A massless particle in a sum of two powers in two dimensions: local-energy bounds for a nonlocal operator

In the continuum in two dimensions (ħ = c = 1), H = |p| + V(r), where |p| = √(−∇²) and V = r^(3/2) + 15√r. Bound the lowest level E for m = 0, |m| = 1 and |m| = 3. Gaps are relative to the kinetic energy.

Bounds are rounded outwards (lower ones down, upper ones up). Gaps come from the printed numbers.

Dividing out r^|m| turns each sector into the radial problem in D = 2 + 2|m| dimensions. The kernel of |p| is negative off the diagonal, so Barta's inequality survives: E ≥ inf L, with L = V + (|p|ψ)/ψ, for any positive ψ. Take ψ = z^h Q(z), with z = a²/(a² + r²), h = (D + 1)/2 and a polynomial Q. Since z^h is the Poisson kernel, |p| acts on it by a derivative in a, and further derivatives give |p|z^(h+j) = z^h Tⱼ(z)/a, with T₀ = 2hz − 1 and Tⱼ₊₁ = Tⱼ + [Tⱼ/2 − (1 − z)(hTⱼ + zTⱼ′)]/(h + j). For each number of terms, a is chosen anew and linear programs choose Q, which is rounded to integers, and interval arithmetic proves each infimum. The tables show L at a few radii, the Ritz upper bound from the same functions, and the gap between the two bounds.

For m = 0, D = 2, and the recursion starts with T₀ = −1 + 3z, T₁ = −1/3 − 2z + 5z², T₂ = −1/5 − 3z/5 − 3z² + 7z³ and T₃ = −1/7 − 12z/35 − 6z²/7 − 4z³ + 9z⁴.
- a = 0.25 and Q = 1 give L = V + (−4 + 12z) ≥ 8, tightest at r = 0. This ψ has ⟨|p|⟩ = 4 and ⟨V⟩ ≈ 6.3519.
- a = 0.25 and Q = 3 + z give L = V + (−40 + 84z + 60z²)/(3Q) ≥ 8.5, tightest at r ≈ 0 and 0.39.
- a = 0.2 and Q = 22 − 29z + 16z² give L = V + (−233 + 1716z − 2895z² + 1680z³)/(3Q) ≥ 9.85, tightest at r ≈ 0.14 and 0.38.
- a = 0.15 and Q = 191 − 664z + 1287z² − 1392z³ + 772z⁴ − 165z⁵ give L ≥ 10.08, tightest at r ≈ 0.076, 0.16 and 0.39.
- With four terms the search removed under 15% of the error, so no bound is listed.
terms | L(0.04) | L(0.12) | L(0.25) | L(0.5) | L(1.2) | lower | upper | gap | lower bound's time
1 | 10.71 | 10.99 | 9.63 | 9.36 | 14.25 | 8 | 10.352 | 67% | 6 ms
2 | 11.31 | 11.17 | 9.24 | 8.79 | 13.76 | 8.5 | 10.306 | 52% | 0.1 s
3 | 11.76 | 9.93 | 10.05 | 10.10 | 14.78 | 9.85 | 10.298 | 13% | 0.1 s
6 | 10.89 | 10.19 | 10.22 | 10.27 | 14.87 | 10.08 | 10.291 | 6.0% | 0.2 s
With up to eight terms Ritz reaches 10.280, which leaves a gap of 5.7% of the kinetic energy, itself about 3.50.

For |m| = 1, D = 4, and the recursion starts with T₀ = −1 + 5z, T₁ = −1/5 − 2z + 7z², T₂ = −3/35 − 3z/7 − 3z² + 9z³ and T₃ = −1/21 − 4z/21 − 2z²/3 − 4z³ + 11z⁴.
- a = 0.3 and Q = 1 give L = V + (−10 + 50z)/3 ≥ 12, tightest at r ≈ 0.53. This ψ has ⟨|p|⟩ = 20/3 and ⟨V⟩ ≈ 7.6355.
- a = 0.3 and Q = 4 − z give L = V + (−38 + 220z − 70z²)/(3Q) ≥ 12.3, tightest at r ≈ 0 and 0.54.
- a = 0.3 and Q = 15 − 25z + 14z² give L = V + (−112 + 1190z − 2170z² + 1260z³)/(3Q) ≥ 13.59, tightest at r ≈ 0.20 and 0.53.
- a = 0.3 and Q = 179 − 189z − 567z² + 1718z³ − 1714z⁴ + 614z⁵ give L ≥ 13.747, tightest at r ≈ 0.28 and 0.52.
- With four terms the search removed under 15% of the error, so no bound is listed.
terms | L(0.06) | L(0.2) | L(0.4) | L(0.8) | L(2) | lower | upper | gap | lower bound's time
1 | 16.38 | 15.00 | 12.41 | 12.85 | 21.08 | 12 | 14.303 | 48% | 6 ms
2 | 15.63 | 14.94 | 12.68 | 13.11 | 21.26 | 12.3 | 13.900 | 34% | 90 ms
3 | 16.16 | 13.60 | 13.75 | 14.24 | 22.04 | 13.59 | 13.857 | 5.6% | 0.1 s
6 | 15.189 | 13.798 | 13.786 | 14.329 | 22.011 | 13.747 | 13.8395 | 1.9% | 0.2 s
With up to eight terms Ritz reaches 13.8358, which leaves a gap of 1.9% of the kinetic energy, itself about 4.77.

For |m| = 3, D = 8, and the recursion starts with T₀ = −1 + 9z, T₁ = −1/9 − 2z + 11z², T₂ = −1/33 − 3z/11 − 3z² + 13z³ and T₃ = −5/429 − 12z/143 − 6z²/13 − 4z³ + 15z⁴.
- a = 0.4 and Q = 1 give L = V + (−5 + 45z)/2 ≥ 16.1, tightest at r ≈ 0.77. This ψ has ⟨|p|⟩ = 10 and ⟨V⟩ ≈ 9.2946.
- a = 0.5 and Q = 1 + z give L = V + (−20 + 126z + 198z²)/(9Q) ≥ 16.8, tightest at r ≈ 0 and 0.78.
- a = 0.5 and Q = 14 − 27z + 16z² give L = V + (−758 + 11592z − 22770z² + 13728z³)/(33Q) ≥ 18.05, tightest at r ≈ 0.38 and 0.70.
- a = 0.5 and Q = 31 + 309z − 1581z² + 2928z³ − 2493z⁴ + 822z⁵ give L ≥ 18.12, tightest at r ≈ 0.26, 0.46 and 0.78.
- With four terms the search removed under 15% of the error, so no bound is listed.
terms | L(0.12) | L(0.3) | L(0.6) | L(1.5) | L(3) | lower | upper | gap | lower bound's time
1 | 23.38 | 20.28 | 16.51 | 19.20 | 29.07 | 16.1 | 19.295 | 50% | 6 ms
2 | 21.01 | 19.89 | 17.20 | 19.66 | 29.40 | 16.8 | 18.193 | 22% | 70 ms
3 | 21.07 | 18.26 | 18.08 | 20.70 | 30.12 | 18.05 | 18.178 | 2.0% | 0.1 s
6 | 21.001 | 18.152 | 18.151 | 20.089 | 29.19 | 18.12 | 18.1627 | 0.67% | 0.3 s
With up to eight terms Ritz reaches 18.1623, which leaves a gap of 0.67% of the kinetic energy, itself about 6.36.

The step from m = 0 to |m| = 1 is between 3.46 and 3.76.